The mixture A₄B in a three-dimensional trap, with Coulomb forces

Four bosons A of mass 6 and one particle B of mass 1 move in ℝ³, each with p²/2m + ½mx² (ħ = ω = 1). A pair at distance r has V = 2/r for AA and V = 3/r for AB. E is the ground-state energy.

Bounds, including those on the pairs' levels, are rounded outwards (lower ones down, upper ones up). The gap and its percentage come from the printed numbers.

The total mass is 24 + 1 = 25. Post's identity makes H − 3/2 a sum of pair terms ½wp² + ½kr² + V, with k = mm′/25 and w = (m + m′)²/(25mm′). Bazley's projection certifies their levels.
pair | number | k | w | √(wk) | first order | level ≥
AA | 6 | 36/25 | 4/25 | 0.4800 | 0.7200 + 3.9088 | 3.1179
AB | 4 | 6/25 | 49/150 | 0.2800 | 0.4200 + 3.1340 | 2.1877
So E ≥ 1.5 + 6 × 3.1179 + 4 × 2.1877 = 28.9582.

The internal kinetic energy of A₄ can be reshared, since any normalized mix of pᵢ − P/N, pⱼ − P′/N′ and two species' relative momentum is conjugate to r, with P and P′ their total momenta. A share s from N bosons of total mass M gives like pairs w = 4s/M, and n unlike pairs √w = Σ√(s(N − 1)²/Mn) + √((M + M′)²/25MM′n). A gives 0.961 (was 24/25) to AA and 0.039 (was 1/25) to AB (0.31 s to optimize).
pair | w, rounded down | √(wk) | first order | level ≥
AA | 0.961 × 1/6 ≥ 0.16016 | 0.48024 | 0.7204 + 3.9078 | 3.1182
AB | [√(0.039 × 3/32) + √(25/96)]² ≥ 0.32578 | 0.2796 | 0.4194 + 3.1362 | 2.1873
Now E ≥ 1.5 + 6 × 3.1182 + 4 × 2.1873 = 28.9584.

From above take exp(−½Σar²), with a = 0.44 for AA and 0.059 for AB. A pair has ⟨r²⟩ = (3/2)R and ⟨1/r⟩ = 2/√(πR), where R is its resistance in a network of conductances a. Modes within A have stiffness 4 × 0.44 + 1 × 0.059 = 1.819. Energies are rounded up.
pair | R | (3/4)a(1/m + 1/m′) | (3/4)kR | ⟨V⟩ | all such pairs
AA | 2/1.819 ≈ 1.0995 | 0.1100 | 1.1875 | 2.1523 | 20.6988
AB | (3/4)/1.819 + 1/0.2360 ≈ 4.650 | 0.0517 | 0.8370 | 1.5699 | 9.8344
With the centre of mass, E ≤ 32.0332.

So 28.9584 ≤ E ≤ 32.0332. The gap 3.0748 is 16% of the trial state's Σ|⟨V⟩| = 19.2, and resharing gained little. Gaussians of the unrounded widths overshoot the reshared levels by totals of 1.9851 for AA and 1.0886 for AB, leaving 0.0011 for the trial state's extra kinetic energy and rounding.

Scaling every V gives:
V for AB | A's share to AB | Post | reshared | upper
0.6/r | 0.036 | 13.505 | 13.505 | 13.855
12/r | 0.04 | 65.200 | 65.200 | 76.558